Bosons with frustrated hopping on the diamond chain at filling 1/2

Each site of the infinite diamond chain (each hub A is linked to the next through two B sites, which share a rung) holds any number of bosons, n = b†b. An A site (1/3 of all) has 4 side bonds, and a B site has 2 side bonds and 1 rung bond.
H = Σ_side K_ij + ½ Σ_rung K_ij + Σ u_i, with K_ij = b_i†b_j + h.c. and u = 5n(n − 1).
Bound e, the lowest energy per site at mean density ⟨n⟩ = 1/2.

Bounds and percentage ranges are rounded outwards (lower ends down, upper ends up). Gaps and other percentages come from the printed numbers.

Anderson's bound writes H as a sum of overlapping cluster Hamiltonians h, each at least its lowest level. Single bonds need no chemical potential here. Each h conserves N = Σ n, so small N can be diagonalized (levels at or near the minimum are rounded down, to certified floors). For the tail of large N, h is bounded by a sum of one-site floors, since ±K_ij ≤ n_i + n_j.
A side bond, from A to B, has h = K₁₂ + ¼u₁ + 0.4u₂. On |0, 2⟩, |1, 1⟩, |2, 0⟩ it is [4, √2, 0; √2, 0, √2; 0, √2, 5/2]. For N = 0…2 the lowest levels are 0, −1.0001, −0.977. For whole n the floor is 1.25n² − 2.25n ≥ 2n − 3.5 on A and 2n² − 3n ≥ 2n − 3 on B, so h ≥ 2N − 6.5, which is at least −0.5 from N = 3 on.
A rung bond has h = ½K₁₂ + 0.2(u₁ + u₂). On |0, 2⟩, |1, 1⟩, |2, 0⟩ it is [2, ½√2, 0; ½√2, 0, ½√2; 0, ½√2, 2]. For N = 0…2 the lowest levels are 0, −0.5001, −0.414. For whole n the floor is n² − 1.5n ≥ n − 1.5 on each end, so h ≥ N − 3, which is at least 0 from N = 3 on.
So e ≥ 4/3 × (−1.0001) + 1/3 × (−0.5001) ≥ −1.501.

For the star of bonds around an A site, let h be 0.92u + 0.92n at the centre, plus the mean of 1.48u + 1.32n + 3.52K over its 4 side neighbours. For N = 0…6 the lowest levels are 0, −1.16, −1.578, −1.5776, −1.152, −0.019, 2.593. For whole n the floor is 4.6n² − 7.2n ≥ 3n − 5.6 on the centre and 1.85n² − 2.4n ≥ 3n − 3.55 on each of 4 tips, so h ≥ 3N − 19.8, which is at least 1.2 from N = 7 on.
For the star of bonds around a B site, let h be 0.19u + 0.21n at the centre, plus the mean of 0.04u + 0.025n + 0.24K over its 2 side neighbours, plus 0.07u + 0.1n + 0.25K for its rung neighbour. For N = 0…6 the lowest levels are 0, −0.173, −0.234, −0.2357, −0.152, 0.013, 0.256. For whole n the floor is 0.95n² − 1.23n ≥ 0.3n − 0.58 on the centre, 0.1n² − 0.2075n ≥ 0.3n − 0.6225 on each of 2 tips and 0.35n² − 0.5n ≥ 0.3n − 0.45 on one tip, so h ≥ 0.3N − 2.275, which is at least −0.175 from N = 7 on.
The stars add up to H with u replaced by u + 0.97n, so e ≥ −0.485 + 1/3 × (−1.578) + 2/3 × (−0.2357) ≥ −1.169.

Trial states bound e from above. The best Gutzwiller product of one-site states that was found has probabilities P(0), P(1), … ≈ 0.443, 0.523, 0.033, 0.001, <0.001, … with |⟨b⟩| = 0.67 on A, and 0.553, 0.440, 0.007, <0.001, … with |⟨b⟩| = 0.57 on B; its phases are optimized over a 3-site cell. From its unrounded amplitudes, on-site energy 0.164 and hopping −0.922 give e ≤ −0.758. Products of clusters of 2 sites, holding 1/4 of the side bonds and 1/2 of the rung bonds, give −0.779. Matrix-product states of bond dimension 2, 4, 8 and 12 give −0.825, −0.850, −0.853 and −0.853.

In the table, a cluster's bonds first have equal weights within a class, each with its share of its ends. Then each u, n and bond gets its own weight. The chemical potential is optimized for every entry. Sectors up to the listed N (lower for a row's smaller clusters) are certified one by one. A double star is a bond and every bond that touches it. A star's rim is the bonds among its tips. 'With all neighbours' adds every adjacent site, and all bonds among them. An asterisk means that the tail's floor is reached, so a higher N could do better. Gaps from the reweighted bounds to −0.853 are relative to T = 0.990, the size of the hopping energy in the matrix-product state.
clusters | sites | N ≤ | states in the largest sector | e ≥ (equal) | e ≥ (reweighted) | gap | seconds
bonds | 2, 2 | 24 | 25 | −1.501 | −1.501 | 65% | 0.3
pairs of adjacent bonds of one class + rung bonds | 3, 3, 2 | 5 | 21 | −1.287 | −1.258 | 41% | 0.2
triangles | 3 | 5 | 21 | −0.994 | −0.994 | 14% | 0.05
two triangles on one bond | 4 | 6 | 84 | −0.970 | −0.970 | 12% | 0.07
stars | 5, 4 | 8 | 495 | −1.180 | −1.168 | 32% | 0.8
stars with their rims | 5, 4 | 8 | 495 | −0.942 | −0.909 | 5.7% | 0.8
double stars | 6, 4 | 11 | 4368 | −0.966 | −0.910* | 5.8% | 48
triangles with all neighbours | 6 | 9 | 2002 | −0.915 | −0.903 | 5.1% | 6
bonds with all neighbours | 6, 4 | 9 | 2002 | −0.940 | −0.903 | 5.1% | 5

Once averaged over the lattice's symmetries, a state has the same ⟨n⟩, ⟨u⟩ and ⟨K⟩ throughout each class, and reweighting exploits that. The optimum of the equally weighted triangles with all neighbours has these uncertified averages:
part | averages | its best share of the class's u or K
α: 1 A site of degree 4 | ⟨n⟩ = 0.60, ⟨u⟩ = 0.30 | 0.84
β: 2 B sites of degree 3 | ⟨n⟩ = 0.46, ⟨u⟩ = 0.07 | 0.80
γ: 2 B sites of degree 2 | ⟨n⟩ = 0.41, ⟨u⟩ = 0.03 | 0.20
δ: 1 A site of degree 2 | ⟨n⟩ = 0.64, ⟨u⟩ = 0.30 | 0.16
2 side bonds α–β | ⟨K⟩ = −0.84 | 0.49
2 side bonds α–γ | ⟨K⟩ = −0.85 | 0.33
1 rung bond β–β | ⟨K⟩ = 0.68 | 0.37
2 side bonds β–δ | ⟨K⟩ = −0.92 | 0.18
1 rung bond γ–γ | ⟨K⟩ = 0.65 | 0.63
After reweighting, ⟨u⟩ = 0.31 on A sites, ⟨u⟩ = 0.05 on B sites, ⟨K⟩ = −0.86 on side bonds and ⟨K⟩ = 0.66 on rung bonds. Leaving the weights of n, of u or of the bonds unoptimized gives −0.904, −0.910 or −0.912. With all weights free, also making equivalent sites agree on every P(n) up to n = 4 adds nothing visible. At the reweighted optimum (−0.903) the 6-site cluster has N = 3. Thus −0.903 ≤ e ≤ −0.853, and the Gutzwiller bound is too high by 9.5% to 15% of T.

With the hopping scaled by s, using reweighted triangles with all neighbours:
s | e ≥ | Gutzwiller e ≤ | its largest |⟨b⟩|
1/4 | −0.195 | −0.156 | 0.55
1/2 | −0.413 | −0.335 | 0.60
3/4 | −0.650 | −0.537 | 0.64
5/4 | −1.168 (limited by the tail) | −0.997 | 0.70
3/2 | −1.444 (limited by the tail) | −1.250 | 0.73
2 | −2.017 (limited by the tail) | −1.787 | 0.76
As e is concave in s, the true hopping energy at s = 1 is at least (−2.017 + 0.853)/1 = −1.164 and at most (−0.853 + 0.413)/0.5 = −0.88.